The anatomy of a DQG certificate for triacetylene (C₆H₂), (8e, 8o)

The model geometry is linear, with these bond lengths in Å: C1–C2, C5–C6 1.21; C2–C3, C4–C5 1.35; C3–C4 1.22; C1–H1, C6–H2 1.05. H is the Coulomb Hamiltonian of 8 electrons in the 8 natural orbitals of a ¹Ag CASSCF/def2-SVP solution, with 15 inner orbitals (7 ag, 6 b₁u, 1 b₂u, 1 b₃u) kept full. This finite model is defined by its integrals in double precision, and its lower bounds say nothing about the continuum.

Orbitals (D2h labels; main atomic weights):
1 (b₂g), 2 (b₃g): π(C1–C2, C5–C6); C2/C5 2p 52%, C1/C6 2p 43%
3 (b₂u), 4 (b₃u): π(C1–C2, C5–C6); C1/C6 2p 55%, C2/C5 2p 44%
5 (b₂g), 6 (b₃g): π*(C1–C2, C5–C6); C1/C6 2p 57%, C2/C5 2p 39%
7 (b₂u), 8 (b₃u): π*(C1–C2, C5–C6); C2/C5 2p 50%, C1/C6 2p 45%

The determinant Φ with occupations |22220000⟩ lies at −227.9977 hartree. E is H's lowest singlet eigenvalue, in millihartree (mEh) from there, and −E will be called the correlation energy. Which spin and symmetry blocks of the D, Q and G conditions carry the lower bound, and which squares hold its slack?

Energy bounds are rounded outwards (lower ones down, upper ones up). The gaps and percentages that follow come from the printed numbers, except the channels' shares in Φ and Ψ, which are rounded to add up to 100%.

⟨H⟩ is linear in the one- and two-electron density matrices (the moments), so its minimum under conditions that every state obeys is a lower bound, here certified in interval arithmetic. The minimizing moments are called the optimum. With annihilators a, occupations n = a†a and their total N, ⟨B†B⟩ ≥ 0 for any linear combination B of monomials aa (D), a†a† (Q) or a†a (G). For aaa (T1) or a†aa (T2), the three-electron terms cancel in ⟨B†B + BB†⟩ ≥ 0. T2′ is ⟨B†B + CC†⟩ ≥ 0, where C is of type a†aa and B adds single annihilators to it. The moments are spin-invariant, and obey the sum rules ⟨X(N − 8)⟩ = ⟨XS_z⟩ = 0 for X = 1 or a†a. So the 8 electrons form 10 singlet and 18 triplet pairs, as do the 8 holes. The singlet operators are P(p,q) = (a_p↑a_q↓ + a_q↑a_p↓)/√2, P(p,p) = a_p↑a_p↓ and C(p,q) = (a†_p↑a_q↑ + a†_p↓a_q↓)/√2, and the triplets are represented by R(p,q) = a_p↑a_q↑ and M(p,q) = a†_p↑a_q↓. Each condition thus splits into a singlet and a triplet channel, which are matrices with a row for each operator.

Full CI (468 ¹Ag functions) gives a state Ψ with the leading weights |22220000⟩ 0.884, |21120110⟩ 0.016, |12211001⟩ 0.016, |22111100⟩ 0.0076, |22202000⟩ 0.0059, |22020200⟩ 0.0059 and occupations 1.942, 1.942, 1.935, 1.935, 0.068, 0.068, 0.055, 0.055. Ψ proves E ≤ −138.094 and is numerically exact, so a lower bound's gap to that is its own slack. DQG gives E ≥ −144.76 in 0.3 s, a gap of 6.666 mEh, or 4.8% of the correlation energy.

The multipliers found write H − L = Σ w B†B, with L the bound and w ≥ 0 in mEh, up to the sum rules and the spin average. So in Φ the squares add up to −L = 144.76 mEh. These are the largest, with the leading terms of each normalized B (all such details are uncertified).
block | terms of B that annihilate Φ | its other terms | w | ⟨B†B⟩ in Φ | product
G singlet Ag | 0.48 C(3,7) − 0.48 C(4,8) − 0.48 C(1,5) + … | −0.15 C(5,1) + 0.15 C(6,2) + 0.14 C(7,3) − 0.14 C(8,4) − 0.03 C(1,1) + … | 767 | 0.081 | 62.1
G singlet B₁u | 0.50 C(1,8) + 0.50 C(2,7) + 0.44 C(3,6) + … | 0.14 C(5,4) + 0.14 C(6,3) + 0.13 C(7,2) + 0.13 C(8,1) | 689 | 0.070 | 48.2
G triplet Ag | 0.50 M(3,7) − 0.50 M(4,8) − 0.48 M(1,5) + … | 0.09 M(5,1) − 0.09 M(6,2) − 0.08 M(7,3) + 0.08 M(8,4) | 233 | 0.029 | 6.76
G triplet B₁u | 0.37 M(1,8) + 0.37 M(2,7) + 0.33 M(3,6) + … | −0.07 M(5,4) − 0.07 M(6,3) − 0.06 M(7,2) − 0.06 M(8,1) | 307 | 0.017 | 5.22
That is 84% of the sum.

In Ψ they add up to the gap, and the bound would be exact if every B annihilated Ψ. These are the largest there.
block | terms of B that annihilate Φ | its other terms | w | ⟨B†B⟩ in Ψ | product
G singlet Ag | 0.48 C(3,7) − 0.48 C(4,8) − 0.48 C(1,5) + … | −0.15 C(5,1) + 0.15 C(6,2) + 0.14 C(7,3) − 0.14 C(8,4) − 0.03 C(1,1) + … | 767 | 0.0015 | 1.15
G singlet B₁u | 0.50 C(1,8) + 0.50 C(2,7) + 0.44 C(3,6) + … | 0.14 C(5,4) + 0.14 C(6,3) + 0.13 C(7,2) + 0.13 C(8,1) | 689 | 0.0015 | 1.03
G singlet B₁u | 0.32 C(3,6) + 0.32 C(4,5) + 0.32 C(5,8) + … | 0.06 C(5,4) + 0.06 C(6,3) − 0.04 C(7,2) − 0.04 C(8,1) | 20.7 | 0.023 | 0.476
G singlet Au | 0.50 C(1,7) + 0.50 C(2,8) − 0.48 C(3,5) + … | none above 0.01 | 217 | 0.0017 | 0.369
That is 45% of the sum.

Each channel's share of those two sums, over all its squares before rounding, and the bound without it:
channel | rows | in Φ | in Ψ | E ≥ without it | factor on the gap
D singlet | 36 | 5% | 4% | −147.02 | ×1.34
D triplet | 28 | < 1% | 6% | −145.08 | ×1.05
Q singlet | 36 | 4% | 2% | −146.76 | ×1.30
Q triplet | 28 | < 1% | 2% | −144.93 | ×1.03
G singlet | 64 | 80% | 77% | −2568 | ×365
G triplet | 64 | 11% | 9% | −153.37 | ×2.29

Without the G singlet, the optimum violates G, for example on orbitals 2, 3 [π(C1–C2, C5–C6)]. Take B₁ = a†₃↓a₂↓ and B₂ = a†₂↑a₃↑.
rounded mean of | Ψ | optimum
B₁†B₁ = n₂↓(1−n₃↓) = n₂↓ − n₂↓n₃↓ | 0.032 | 0.248
B₂†B₂ = (1−n₂↑)n₃↑ = n₃↑ − n₂↑n₃↑ | 0.028 | 0.214
B₁†B₂ = a†₂↓a₃↓a†₂↑a₃↑ = a†₂↑a†₂↓a₃↓a₃↑ | 0.009 | −0.359
In the last column the cross term's size exceeds the Cauchy–Schwarz limit √(0.248×0.214) = 0.230. For B = B₁ + B₂, ⟨B†B⟩ = 0.248 + 0.214 − 2×0.359 = −0.256, against 0.078 in Ψ.

Without the G triplet, the optimum violates G, for example on orbitals 2, 3 [π(C1–C2, C5–C6)] and 6, 7 [π*(C1–C2, C5–C6)]. Take B₁ = a†₇↑a₂↓, B₂ = a†₆↑a₃↓ and B₃ = a†₃↑a₆↓.
rounded mean of | Ψ | optimum
B₁†B₁ = n₂↓(1−n₇↑) = n₂↓ − n₂↓n₇↑ | 0.953 | 0.956
B₂†B₂ = n₃↓(1−n₆↑) = n₃↓ − n₃↓n₆↑ | 0.946 | 0.951
B₃†B₃ = (1−n₃↑)n₆↓ = n₆↓ − n₃↑n₆↓ | 0.013 | 0.022
B₁†B₂ = a†₂↓a₇↑a†₆↑a₃↓ = −a†₂↓a†₆↑a₇↑a₃↓ | 0.010 | 0.004
B₁†B₃ = a†₂↓a₇↑a†₃↑a₆↓ = −a†₂↓a†₃↑a₇↑a₆↓ | 0.068 | 0.105
B₂†B₃ = a†₃↓a₆↑a†₃↑a₆↓ = −a†₃↑a†₃↓a₆↓a₆↑ | 0.079 | 0.148
For B = B₁ + B₂ − 6B₃, the last column gives ⟨B†B⟩ = 0.956 + 0.951 + 36×0.022 + 2×0.004 − 12×0.105 − 12×0.148 = −0.329, against 0.623 in Ψ.

Without the D singlet, the optimum violates D, for example on orbitals 1, 4 [π(C1–C2, C5–C6)] and 8 [π*(C1–C2, C5–C6)]. Take B₁ = a₁↓a₁↑, B₂ = a₄↓a₄↑ and B₃ = a₈↓a₈↑.
rounded mean of | Ψ | optimum
B₁†B₁ = n₁↑n₁↓ | 0.951 | 0.955
B₂†B₂ = n₄↑n₄↓ | 0.947 | 0.948
B₃†B₃ = n₈↑n₈↓ | 0.008 | 0.010
B₁†B₂ = a†₁↑a†₁↓a₄↓a₄↑ | 0.009 | 0.012
B₁†B₃ = a†₁↑a†₁↓a₈↓a₈↑ | −0.059 | −0.085
B₂†B₃ = a†₄↑a†₄↓a₈↓a₈↑ | −0.062 | −0.075
For B = B₁ + B₂ + 10B₃, the last column gives ⟨B†B⟩ = 0.955 + 0.948 + 100×0.010 + 2×0.012 − 20×0.085 − 20×0.075 = −0.273, against 0.296 in Ψ.

Without the Q singlet, the optimum violates Q, for example on orbitals 3 [π(C1–C2, C5–C6)] and 6, 7 [π*(C1–C2, C5–C6)]. Take B₁ = a†₇↑a†₇↓, B₂ = a†₆↑a†₆↓ and B₃ = a†₃↑a†₃↓.
rounded mean of | Ψ | optimum
B₁†B₁ = (1−n₇↑)(1−n₇↓) = 1 − n₇↑ − n₇↓ + n₇↑n₇↓ | 0.9531 | 0.9572
B₂†B₂ = (1−n₆↑)(1−n₆↓) = 1 − n₆↑ − n₆↓ + n₆↑n₆↓ | 0.9446 | 0.9477
B₃†B₃ = (1−n₃↑)(1−n₃↓) = 1 − n₃↑ − n₃↓ + n₃↑n₃↓ | 0.0115 | 0.0130
B₁†B₂ = a₇↓a₇↑a†₆↑a†₆↓ = a†₆↑a†₆↓a₇↓a₇↑ | 0.0092 | 0.0100
B₁†B₃ = a₇↓a₇↑a†₃↑a†₃↓ = a†₃↑a†₃↓a₇↓a₇↑ | −0.0621 | −0.0738
B₂†B₃ = a₆↓a₆↑a†₃↑a†₃↓ = a†₃↑a†₃↓a₆↓a₆↑ | −0.0787 | −0.0993
For B = B₁ + B₂ + 10B₃, the last column gives ⟨B†B⟩ = 0.9572 + 0.9477 + 100×0.0130 + 2×0.0100 − 20×0.0738 − 20×0.0993 = −0.2371, against 0.2501 in Ψ.

Without the D triplet, the optimum violates D, for example on orbitals 1, 2 [π(C1–C2, C5–C6)] and 5, 6, 7, 8 [π*(C1–C2, C5–C6)]. Take B₁ = a₂↑a₁↑, B₂ = a₈↑a₇↑ and B₃ = a₆↑a₅↑.
rounded mean of | Ψ | optimum
B₁†B₁ = n₁↑n₂↑ | 0.9446 | 0.9452
B₂†B₂ = n₇↑n₈↑ | 0.0025 | 0.0030
B₃†B₃ = n₅↑n₆↑ | 0.0036 | 0.0020
B₁†B₂ = a†₁↑a†₂↑a₈↑a₇↑ | 0.0256 | 0.0587
B₁†B₃ = a†₁↑a†₂↑a₆↑a₅↑ | 0.0303 | 0.0395
B₂†B₃ = a†₇↑a†₈↑a₆↑a₅↑ | 0.0020 | −0.0036
For B = B₁ − 6B₂ − 6B₃, the last column gives ⟨B†B⟩ = 0.9452 + 36×0.0030 + 36×0.0020 − 12×0.0587 − 12×0.0395 − 72×0.0036 = −0.3124, against 0.6374 in Ψ.

Dropping a single symmetry block of G gives these lower bounds, and factors on the gap.
symmetry | rows | singlet | triplet
Ag | 16 | −571 (×64.9) | −148.74 (×1.60)
B₁g | 16 | −153.44 (×2.30) | −144.87 (×1.02)
Au | 16 | −153.49 (×2.31) | −145.11 (×1.05)
B₁u | 16 | −2568 (×365) | −152.81 (×2.21)

Adding three-index channels to DQG, one at a time:
added | rows | E ≥ | gap closed | seconds
T1 doublet | 168 | −142.26 | 38% | 0.5
T1 quartet | 56 | −144.27 | 7.4% | 0.3
T2′ doublet | 520 | −139.436 | 80% | 2.0
T2′ quartet | 224 | −142.11 | 40% | 0.6
all four | 968 | −139.436 | 80% | 3.1